A band-filling lower bound for the Hubbard model on the honeycomb lattice at n = 3/4

Spin-½ electrons move on an infinite two-dimensional lattice with sites A and B in each cell. Each cell's bonds, with the far end's cell offset in brackets, are A–B, B–A(1,0), B–A(0,1). Each site has three bonds.

  H = −Σ_bonds t T_ij + Σ_sites U d_i,

with T_ij = Σ_σ (c†_iσ c_jσ + h.c.), n_i = n_i↑ + n_i↓ and d_i = n_i↑ n_i↓. Here t = 1 and U = 10. There are n = 3/4 electrons per site, or 3/2 per cell, and e is the ground-state energy per site. How well does Pauli's principle for the Hubbard operators bound e?

Bounds are rounded outwards (lower ones down, upper ones up). Gaps and percentages come from the printed numbers.

All sites are equivalent, so a ground state averaged over lattice symmetries and spin rotations has ⟨n_iσ⟩ = 3/8. Split c_σ into ξ_σ = c_σ(1 − n_−σ) and η_σ = c_σ n_−σ. Their mean anticommutators are 5/8 and 3/8, with no cross term. On a site Σ_σ η†η = 2d and ξ†η = 0, so for any μ and λ, H − μN is a quadratic form in (ξ, η). Each level ε of the hopping matrix gives it the block [[ε − μ, ε − λ], [ε − λ, ε − μ + 5]]. Since 0 ≤ A†A ≤ {A, A†} for any sum A of these operators, the matching block of occupations lies between 0 and diag(5/8, 3/8). Its least energy f is the sum of the negative eigenvalues of that diagonal matrix times the form's block. They solve E² − τE + D = 0, with τ the product's trace and D its determinant. With both spins,
  e ≥ 0.75μ + 2 avg f(ε),
where avg is the mean over the levels.

At wave vector k the levels solve ε² − 3 − 2 cos k₁ − 2 cos k₂ − 2 cos(k₁ − k₂) = 0. Let w sum the products of t over the walks of j steps from A to each site. By j:
    1: 1 on B(−1,0), B(0,−1), B. Σw² = 3.
    2: 3 on A; 1 on A(−1,0), A(−1,1), A(0,−1), A(0,1), A(1,−1), A(1,0). Σw² = 15.
    3: 5 on B(−1,0), B(0,−1), B; 2 on B(−1,−1), B(−1,1), B(1,−1); 1 on B(−2,0), B(−2,1), B(0,−2), B(0,1), B(1,−2), B(1,0). Σw² = 93.
    4: 15 on A; 8 on A(−1,0), A(−1,1), A(0,−1), A(0,1), A(1,−1), A(1,0); 2 on A(−2,1), A(−1,−1), A(−1,2), A(1,−2), A(1,1), A(2,−1); 1 on A(−2,0), A(−2,2), A(0,−2), A(0,2), A(2,−2), A(2,0). Σw² = 639.
    5: 31 on 3 sites; 18 on 3 sites; 11 on 6 sites; 3 on 6 sites; 2 on 3 sites; 1 on 6 sites. Σw² = 4653.
    6: 93 on A; 60 on 6 sites; 24 on 6 sites; 15 on 6 sites; 3 on 12 sites; 1 on 6 sites. Σw² = 35169.
The moment M_j = avg ε^j is (−1)^j w at the start, and M_2j = Σw². So M_2 = 3, M_4 = 15, M_6 = 93 and M_8 = 639, and odd ones vanish.

A site's |t| add up to 3, so x = ε/3 lies in [−1, 1], and any polynomial p(x) ≤ f there gives a bound. It suffices that p ≤ 0, p ≤ τ and p² − τp + D ≥ 0, which exact root isolation confirms. The mean of x^j is M_j/3^j.
  μ = 0.3, λ = −1.2: τ = ε + 1.575, D = 0.46875ε − 171/256, p = −0.889x² + 1.122x − 0.355, and 0.225 + 2(−0.355 − 0.889 × 1/3) gives e ≥ −1.0777.
  μ = 0.2, λ = −1.2: τ = ε + 1.675, D = 0.515625ε − 0.5625, p = 0.222x⁴ + 0.088x³ − 1.064x² + 1.039x − 0.29, and 0.15 + 2(−0.29 − 1.064 × 1/3 + 0.222 × 5/27) gives e ≥ −1.0572.
For the last, with each entry rounded from its exact value:
ε | τ | D | roots | f | p
−3 | −1.325 | −2.109 | −2.259, 0.934 | −2.259 | −2.259
−2.25 | −0.575 | −1.723 | −1.631, 1.056 | −1.631 | −1.635
−1.5 | 0.175 | −1.336 | −1.072, 1.247 | −1.072 | −1.073
−0.75 | 0.925 | −0.949 | −0.616, 1.541 | −0.616 | −0.617
0 | 1.675 | −0.563 | −0.287, 1.962 | −0.287 | −0.290
0.75 | 2.425 | −0.176 | −0.070, 2.495 | −0.070 | −0.095
1.5 | 3.175 | 0.211 | 0.068, 3.107 | 0 | −0.012
2.25 | 3.925 | 0.598 | 0.159, 3.766 | 0 | −0.002
3 | 4.675 | 0.984 | 0.221, 4.454 | 0 | −0.005

Upper bounds come from trial states. Uncorrelated sites, filled at random so as to minimize just the on-site terms, have energy 0. A Hartree–Fock state in a tripled cell (local spins up to 0.46, a net spin of 0.21 per site, densities that differ by up to 0.33 on equivalent sites) gives e ≤ −0.5801. Separate strips holding 11/12 of the bonds, in matrix-product states of bond dimension 120, give e ≤ −0.7062. A gap is the distance from a lower bound to −0.7062, relative to the energy 0.7062 gained over the uncorrelated sites.

Higher degrees use longer walks:
highest degree allowed | μ | λ | lower bound | gap | seconds
2 | 0.3 | −1.2 | −1.0777 | 53% | 0.1
4 | 0.2 | −1.2 | −1.0572 | 50% | 0.1
6 | 0.2 | −1.2 | −1.0572 | 50% | 0.1
8 | 0.21 | −1.13 | −1.0475 | 48% | 0.1
12 | 0.2 | −1.12 | −1.0430 | 48% | 0.2
16 | 0.22 | −1.11 | −1.0409 | 47% | 0.3
24 | 0.21 | −1.11 | −1.0392 | 47% | 0.6

Bounding the two parts of H separately gives −1.4048 for the free band (at degree 24) and 0 for the on-site term, a gap of 99%. The table's last row closes 52% of that. With λ = μ, so that no multiple of ξ†η = 0 is added to H − μ Σ c†c, degree 24 gives −1.2049 in place of −1.0392.

Anderson's bound instead spreads one cell of H − μN over equivalent terms of an operator h on the sites A01 B01 A02 B10 A11 B11, numbered from 1, and takes its lowest level over all particle numbers. Sites are named by position, so B10 is site B of cell (1,0). The best weights, at μ = 1.35, round to
  h = −1.91(T_12 + T_23 + T_45 + T_56)/4 − 1.09 T_25 + 5.14(d_1 + d_3 + d_4 + d_6)/4 + 14.86(d_2 + d_5)/2 − 0.88(n_1 + n_3 + n_4 + n_6)/4 − 1.82(n_2 + n_5)/2.
With 0, 1, 2, … electrons the lowest levels are about 0.00, −2.23, −3.34, −3.69, −3.988, −3.987, −3.89, −2.90, −1.93, −0.61, 0.80, 6.92, 14.60. The proved minimum gives e ≥ [−3.9883 + 1.35 × 1.5]/2 ≥ −0.9817. A separate certificate, not shown, has less rounded coefficients, and its own minimum over all particle numbers gives −0.9814.
Below, U varies, and new upper bounds are from mean-field states.
U | separate parts | degree 24 | cluster | upper bound
2.5 | −1.4048 | −1.2058 | −1.3600 | −1.0447
5 | −1.4048 | −1.1196 | −1.1734 | −0.7501
10 | −1.4048 | −1.0392 | −0.9814 | −0.7062
20 | −1.4048 | −0.9814 | −0.8470 | −0.5465
40 | −1.4048 | −0.9467 | −0.7663 | −0.5465
The cluster beats the degree-24 bound at U = 10, 20 and 40.

Result: −0.9814 ≤ e ≤ −0.7062, a gap of 39%. The lower bound comes from the separate certificate for the cluster. The best mean-field energy found, −0.5801, is too high by 0.1261 to 0.4013.